Sum-rule bounds on the frontier π polarizability of 4-(dimethylamino)pyridine

4-(Dimethylamino)pyridine, C₇H₁₀N₂, has the SMILES CN(C)c1ccncc1, whose order numbers its heavy atoms. Its heavy atoms are held planar, with these (x, y, z) in Å and their images under x → −x and y → −y: C1 (0, −1.26, 1.85), N2 (0, 0, 1.12), C4 (0, 0, −0.25), C5 (0, 1.20, −1.00), C6 (0, 1.13, −2.39), N7 (0, 0, −3.11), H on C1 (−0.89, −1.86, 1.62), H on C1 (0, −1.05, 2.92). The other hydrogens lie on the outer bisectors, with C–H = 1.09 Å. π means odd in x. Ĥ is the Coulomb Hamiltonian of 8 of its 12 valence π electrons (58 electrons in all are frozen) in 9 orbitals: π₃² π₄² π₅² π₆² of Hartree–Fock (RHF) in 6-31G, and the 5 virtual π combinations closest to the STO-3G space. Its rounded integrals define a finite-basis problem, not the continuum one. Energies are in Eh, with totals counted from E(RHF) = −379.616 Eh. The Fock levels are π₃ −0.532 (22% on N7), π₄ −0.435 (27% on N2), π₅ −0.344 (27% each on C5 and C9), π₆ −0.303 (33% on N2), π₇ 0.223 (36% on C4), π₈ 0.230 (27% each on C6 and C8), π₉ 0.445 (19% on C4), π₁₀ 0.640 (53% on H) and π₁₁ 0.666 (48% on H). Percentages are uncertified weights of orbitals on atoms (all H together) and, below, of vectors in excitations i → a of the RHF determinant (only the largest are listed).

ψ is the lowest of 2688 ¹A₁ states (in C₂v). An excited state n, at ω above it, has strength s = |⟨n|Z|ψ⟩|², where Z sums the electrons' coordinates. Bound α_zz = 2Σs/ω, and likewise α_yy, in atomic units, from the sums m_k = Σsωᵏ, which are expectation values in ψ, and a sharp floor under ω. Bounds are rounded outwards. Widths are taken from the printed bounds; other table entries, intermediate steps and diagnostics use unrounded values.

Z takes ψ into 2687 excited ¹A₁ states, as 56% π₆ → π₇ and 30% π₅ → π₈. The lowest (73% π₆ → π₇) has ω ≥ Δ = 0.320. Both ψ and Δ come from an untimed diagonalization, and are then verified. The sums are m₀ = 6.60435, m₁ = 2.67215, m₂ = 1.17823 and m₃ = 0.599545. Putting every ω at Δ gives Unsöld's α_zz ≤ 2m₀/Δ = 13.209/0.320 ≈ 41.3. The mean is a₁ = m₁/m₀ = 0.40461, so by convexity α_zz ≥ 13.209/0.40461 ≈ 32.6. With the variance b₁² = m₂/m₀ − a₁² ≈ 0.01470, the worst case is a 2×2 matrix with elements a₁, b₁ and a* that has one level at Δ. That needs a* = 0.320 + 0.01470/(0.40461 − 0.320) ≈ 0.4937, so α_zz ≤ 13.209/(0.40461 − 0.01470/0.4937) ≈ 35.3. From m₃ the true element is a₂ ≈ 0.8608, and 13.209/(0.40461 − 0.01470/0.8608) ≈ 34.08 is a lower bound again. In general the sums through m_2k fix k Lanczos steps, and α_zz = 2m₀/(a₁ − b₁²/(a₂ − b₂²/…)). As the derivatives of 1/ω alternate in sign, this is too low when cut off after a_k (Gauss), and too high when closed by the a* that puts a pole at Δ (Radau):
k | a_k | b_k | a* | α_zz ≥ | ≤ | width/middle
1 | 0.4046 | 0.1212 | 0.4937 | 32.6 | 35.3 | 8.0%
2 | 0.8608 | 0.3734 | 0.6998 | 34.08 | 34.55 | 1.4%
3 | 1.424 | 0.7278 | 1.052 | 34.27 | 34.41 | 0.41%
4 | 1.489 | 0.6383 | 1.252 | 34.354 | 34.389 | 0.10%
5 | 2.022 | 0.8650 | 1.292 | 34.3727 | 34.3825 | 0.029%

The 5 steps take 36 ms. At k = 2, Gauss puts the rounded strengths 6.218 at 0.374 and 0.386 at 0.891, and Radau 3.374 at 0.320, 3.131 at 0.471 and 0.100 at 1.174. The uncertified spectrum's main lines are 2.17 at 0.320 (73% π₆ → π₇), 1.01 at 0.379 (23% π₆ → π₉) and 2.39 at 0.403 (71% π₅ → π₈). Radau's pole at Δ gives 61% of its bound, and the real level 39% of α_zz. The upper side has 35% of the unrounded slack. The oscillator strengths sum to 2m₁ = 5.34, against 8 active electrons.

Y takes ψ into 2604 excited ¹B₂ states, as 31% π₅ → π₇, 22% π₆ → π₈ and 13% π₄ → π₈. The lowest (37% π₆ → π₈) has ω ≥ Δ = 0.235. Here m₀ = 5.475, so α_yy ≤ 10.95/0.235 ≈ 46.6, and then:
k | a_k | b_k | a* | α_yy ≥ | ≤ | width/middle
1 | 0.5244 | 0.1806 | 0.3478 | 20.8 | 25.5 | 20%
2 | 0.8294 | 0.4219 | 0.6045 | 22.5 | 23.7 | 5.2%
3 | 1.749 | 0.4960 | 0.4499 | 22.83 | 22.99 | 0.70%
4 | 1.236 | 0.7033 | 0.8645 | 22.874 | 22.920 | 0.20%

By each table's last row, the difference α_zz − α_yy lies in [11.4527, 11.5085], and its sign is settled at k = 1. At a frequency ν < 0.320, 2/ω becomes 1/(ω − ν) + 1/(ω + ν). At k = 5, the ν² coefficient of α_zz lies in [254.1, 255.5], and α_zz(ν) in:
ν | k = 1 | k = 2 | k = 5
0.096 | [34.5, 38.2] | [36.43, 37.21] | [36.899, 36.927]
0.19 | [41.8, 51.3] | [45.6, 48.7] | [47.26, 47.52]
0.29 | [67.1, 165.4] | [84.0, 139.6] | [103, 121]